He₂³⁺ along a magnetic field of 2.4e10 T

Nuclei of charges 2 and 2 are fixed on the z axis at −0.05 and 0.05, at distances r₁ and r₂ from the electron. In atomic units the nonrelativistic electron has H = ½(p + A)² − 50000 − 2/r₁ − 2/r₂, with A = 50000(−y, x, 0), so B = 100000, and the lowest Landau level is at 0. In the 3D continuum, enclose E, the lowest level with L_z = 0.

Bounds, including those on constants and percentages, are rounded outwards (lower ones down, upper ones up), as are the least and greatest depths. Gaps and percentages come from the printed numbers.

A share 0.018 of p²/2 holds the united charge's level n = 1 at −8/0.018, and lowers the Landau level by 50000(1 − √0.982) ≈ 452, so E ≥ −897.

The Landau level n costs 100000n. Let Vₙ(z) be the attraction's element between levels 0 and n. A unit charge at the origin has V₀ = √50000·g, with ζ = √50000·|z| and g = √π exp(ζ²) erfc ζ. That peaks at √(50000π) ≤ 397, where (Vₙ/V₀)² = 1/4, 9/64 and 25/256 for n = 1, 2, 3, and falls as 1/|z| − 0.00001/|z|³. On n ≥ 1, a computed matrix norm gives 1/r ≤ 1.61n√B, so the attraction uses at most 4·1.61/√100000 ≤ 0.021 of those levels' cost. Completing the square on them puts E between the lowest levels of the 1D wells V₀ (of all the nuclei) and
  W = V₀ + Y/0.979,  Y = Σ Vₙχₙ over all n ≥ 1.
Freezing z gives χₙ = Vₙ/(100000n), and Schur's test allows the smoothed χₙ = (100000n + ½p_z²)⁻¹Vₙ. The table's Y is summed from unrounded Vₙ.
z | axial attraction | V₀ | V₁ | V₂ | frozen Y | smoothed Y
0 | 80.0 | 79.7 | 0.313 | 0.0036 | 9.8e-7 | 1.0e-6
0.05 | ∞ | 813 | 396 | 300 | 2.8 | 1.4
0.051 | 2020 | 646 | 245 | 160 | 0.81 | 0.63
0.052 | 1020 | 530 | 157 | 85 | 0.30 | 0.30
0.054 | 519 | 382 | 72.2 | 28 | 0.057 | 0.078
0.058 | 269 | 240 | 21.1 | 4.7 | 0.0046 | 0.0073
0.07 | 117 | 114 | 2.19 | 0.14 | 4.8e-5 | 5.8e-5
0.13 | 36.1 | 36.1 | 0.0421 | 1.8e-4 | 1.8e-8 | 1.8e-8

The nodes of u″ = −q²u, q² = 2(depth + ε), count the levels below ε. Take ε = −175 with the frozen W's greatest depth in each step, and ε = −87 with V₀'s least. Start from u′(0) = 0, by symmetry, and carry q and u′/u unrounded.
z | greatest | q | final u′/u | least | q | final u′/u
0 to 0.027 | 112 | 11.2i | 3.30 | 79.6 | 3.85i | 0.398
0.027 to 0.038 | 180 | 3.16 | 3.08 | 111 | 6.93 | −0.130
0.038 to 0.044 | 299 | 15.7 | 1.56 | 179 | 13.6 | −1.24
0.044 to 0.047 | 448 | 23.4 | −0.0820 | 297 | 20.5 | −2.51
0.047 to 0.05 | 816 | 35.8 | −3.94 | 446 | 26.8 | −4.70
0.05 to 0.052 | 816 | 35.8 | −6.56 | 529 | 29.7 | −6.53
0.052 to 0.055 | 531 | 26.7 | −8.88 | 333 | 22.2 | −8.17
0.055 to 0.06 | 335 | 17.9 | −11.0 | 201 | 15.1 | −9.71
0.06 to 0.07 | 203 | 7.48 | −13.0 | 114 | 7.35 | −11.4
0.07 to 0.09 | 115 | 11.0i | −14.2 | 63.9 | 6.80i | −13.5
Beyond 0.09 the depths 64.2 and 0 add a node if u′/u < −14.9 and −13.2. With 0 and 1 nodes in z > 0, −175 ≤ E ≤ −87.

With fine steps, and χ₁ to χ_N smoothed and used in the trial f(z)(|0⟩ + Σχₙ|n⟩):
N | lower | upper | gap/binding | seconds
0 | −124.797 | −124.732 | 0.052% | 0.6
1 | −124.788 | −124.761 | 0.022% | 0.6
3 | −124.785 | −124.769 | 0.013% | 0.7
10 | −124.784 | −124.771 | 0.010% | 0.7
40 | −124.784 | −124.772 | 0.0096% | 0.7
Relative gaps use the electron's binding energy at the best upper bound, 124.772, or about 3400 eV. The adiabatic approximation, which keeps V₀ alone, has its level between −124.742 and −124.732. So the fine steps account for a gap of at most 0.0081%, and that approximation misses between 0.024% and 0.042% of the binding. The binding energy is overstated 7.2 times by the shared kinetic energy.

The adiabatic state has ⟨V₀⟩ ≈ 158 and √⟨z²⟩ ≈ 0.0688 (uncertified), and rms distance from the axis √(2/100000) ≈ 0.00447.

At spacing R the nuclei repel with 4/R:
R | E from | to | total from | to
0.025 | −181.85 | −181.82 | −21.85 | −21.82
0.05 | −157.63 | −157.60 | −77.63 | −77.60
0.075 | −138.85 | −138.83 | −85.52 | −85.49
0.1 | −124.79 | −124.77 | −84.79 | −84.77
0.15 | −105.93 | −105.91 | −79.27 | −79.24
0.2 | −94.45 | −94.43 | −74.45 | −74.43
0.4 | −77.38 | −77.36 | −67.38 | −67.36
So the total has a local minimum between R = 0.05 and 0.1. A lone He⁺ with L_z = 0 has its lowest level between −70.40 and −70.38, so at R = 0.075 the ion lies at least 15.0 below that and a distant bare nucleus.